Temple's inequality for two bosons and an impurity on a square

The bonds ⟨ij⟩ are 1–2, 1–4, 2–3, 3–4. Two bosons hop with amplitude −t and an impurity with −t′. Two bosons on one site have energy U, and each boson on the impurity's site adds V. Enclose the lowest eigenvalue E₀ for
  (a) t = 3; t′ = 2; U = −2; V = 2
  (b) t = 2; t′ = 3; U = −4; V = 2

Bounds on energies and overlaps are rounded outwards (lower ones down, upper ones up). Percentages come from the rounded numbers as printed.

(a) Let ψ depend on the particles' sites, in the order named. No off-diagonal element is positive, so by Perron–Frobenius some ground state is nonnegative and has every symmetry. Up to the site permutations (1 2 3 4) and (1 3), and exchanging the bosons, the amplitudes (with their weights) are ψ₁ on [1,1,1] (4), ψ₂ on [1,1,2] (8), ψ₃ on [1,1,3] (4), ψ₄ on [1,2,1] (16), ψ₅ on [1,2,3] (16), ψ₆ on [1,3,1] (8), ψ₇ on [1,3,2] (8). The weight w counts the configurations that share an amplitude. H is symmetric for the squared norm Σ wψ², and ⟨H⟩ = Σ wψ(Hψ)/Σ wψ². On the amplitudes, H acts as
  (Hψ)₁ = 2ψ₁ − 4ψ₂ − 12ψ₄
  (Hψ)₂ = −2ψ₁ − 2ψ₂ − 2ψ₃ − 6ψ₄ − 6ψ₅
  (Hψ)₃ = −4ψ₂ − 2ψ₃ − 12ψ₅
  (Hψ)₄ = −3ψ₁ − 3ψ₂ − 2ψ₅ − 3ψ₆ − 3ψ₇
  (Hψ)₅ = −3ψ₂ − 3ψ₃ − 2ψ₄ − 2ψ₅ − 3ψ₆ − 3ψ₇
  (Hψ)₆ = −6ψ₄ − 6ψ₅ + 2ψ₆ − 4ψ₇
  (Hψ)₇ = −6ψ₄ − 6ψ₅ − 4ψ₆

Delete row and column 5. What is left maps (5, 4, 2, 4, 3, 3) to (−54, −46, −20, −45, −30, −36), so none of its levels is below the smallest entry-by-entry ratio of the second vector to the first (Barta). By interlacing, the second level of these equations is at least β = −12. Then ⟨(H − E₀)(H − β)⟩ ≥ 0 gives E₀ ≥ ⟨H⟩ − σ²/(β − ⟨H⟩), for a state of variance σ² with ⟨H⟩ < β (Temple), while E₀ ≤ ⟨H⟩.

ψ = (3, 4, 4, 3, 3, 3, 3) has Hψ = (−46, −58, −60, −45, −54, −42, −48), and
  ⟨ψ|ψ⟩ = 36 + 128 + 64 + 144 + 144 + 72 + 72 = 660
  ⟨ψ|Hψ⟩ = −552 − 1856 − 960 − 2160 − 2592 − 1008 − 1152 = −10280
  ⟨Hψ|Hψ⟩ = 8464 + 26912 + 14400 + 32400 + 46656 + 14112 + 18432 = 161376
So ⟨H⟩ = −10280/660 = −514/33 ≤ −15.5757 and σ² = 161376/660 − (10280/660)² ≈ 1.9049. In terms of the three sums, Temple's bound is (β⟨ψ|Hψ⟩ − ⟨Hψ|Hψ⟩)/(β⟨ψ|ψ⟩ − ⟨ψ|Hψ⟩), so E₀ ≥ [−12·(−10280) − 161376]/[−12·660 + 10280] = −4752/295 ≥ −16.1085.

ψ = (9, 12, 13, 9, 11, 9, 10) has Hψ = (−138, −188, −206, −142, −172, −142, −156), and
  ⟨ψ|ψ⟩ = 324 + 1152 + 676 + 1296 + 1936 + 648 + 800 = 6832
  ⟨ψ|Hψ⟩ = −4968 − 18048 − 10712 − 20448 − 30272 − 10224 − 12480 = −107152
  ⟨Hψ|Hψ⟩ = 76176 + 282752 + 169744 + 322624 + 473344 + 161312 + 194688 = 1680640
So ⟨H⟩ = −107152/6832 = −6697/427 ≤ −15.6838 and σ² = 1680640/6832 − (107152/6832)² ≈ 0.0125. Then E₀ ≥ [−12·(−107152) − 1680640]/[−12·6832 + 107152] ≥ −15.6873. This state's squared overlap with the ground state is at least (β − ⟨H⟩)/(β − E₀) (Eckart), and so by the lower bound at least 0.999.

Hence −15.6873 ≤ E₀ ≤ −15.6838, a gap of 0.026% of the trial energy's depth below the best unsymmetrized configuration (at −2). Numerically (uncertified) E₀ ≈ −15.68446, so the lower bound has 81% of the slack.

(b) Now
  (Hψ)₁ = −6ψ₂ − 8ψ₄
  (Hψ)₂ = −3ψ₁ − 4ψ₂ − 3ψ₃ − 4ψ₄ − 4ψ₅
  (Hψ)₃ = −6ψ₂ − 4ψ₃ − 8ψ₅
  (Hψ)₄ = −2ψ₁ − 2ψ₂ − ψ₄ − 3ψ₅ − 2ψ₆ − 2ψ₇
  (Hψ)₅ = −2ψ₂ − 2ψ₃ − 3ψ₄ − 3ψ₅ − 2ψ₆ − 2ψ₇
  (Hψ)₆ = −4ψ₄ − 4ψ₅ + 2ψ₆ − 6ψ₇
  (Hψ)₇ = −4ψ₄ − 4ψ₅ − 6ψ₆

Delete row and column 5. What is left maps (5, 5, 4, 3, 3, 3) to (−54, −59, −46, −35, −24, −30), so β = −59/5.

ψ = (3, 4, 4, 2, 3, 2, 2) has Hψ = (−40, −57, −64, −33, −39, −28, −32), and
  ⟨ψ|ψ⟩ = 36 + 128 + 64 + 64 + 144 + 32 + 32 = 500
  ⟨ψ|Hψ⟩ = −480 − 1824 − 1024 − 1056 − 1872 − 448 − 512 = −7216
  ⟨Hψ|Hψ⟩ = 6400 + 25992 + 16384 + 17424 + 24336 + 6272 + 8192 = 105000
So ⟨H⟩ = −7216/500 = −14.432 and σ² = 105000/500 − (7216/500)² ≈ 1.7174. Then E₀ ≥ [−(59/5)·(−7216) − 105000]/[−(59/5)·500 + 7216] ≥ −15.0845.

ψ = (10, 14, 16, 8, 10, 7, 8) has Hψ = (−148, −206, −228, −116, −144, −106, −114), and
  ⟨ψ|ψ⟩ = 400 + 1568 + 1024 + 1024 + 1600 + 392 + 512 = 6520
  ⟨ψ|Hψ⟩ = −5920 − 23072 − 14592 − 14848 − 23040 − 5936 − 7296 = −94704
  ⟨Hψ|Hψ⟩ = 87616 + 339488 + 207936 + 215296 + 331776 + 89888 + 103968 = 1375968
So ⟨H⟩ = −94704/6520 ≤ −14.5251 and σ² = 1375968/6520 − (94704/6520)² ≈ 0.0580. Then E₀ ≥ [−(59/5)·(−94704) − 1375968]/[−(59/5)·6520 + 94704] ≥ −14.5465. This state's squared overlap with the ground state is at least 0.992.

Hence −14.5465 ≤ E₀ ≤ −14.5251, a gap of 0.20% of the trial energy's depth below the best unsymmetrized configuration (at −4). Numerically E₀ ≈ −14.5290, so the lower bound has 82% of the slack.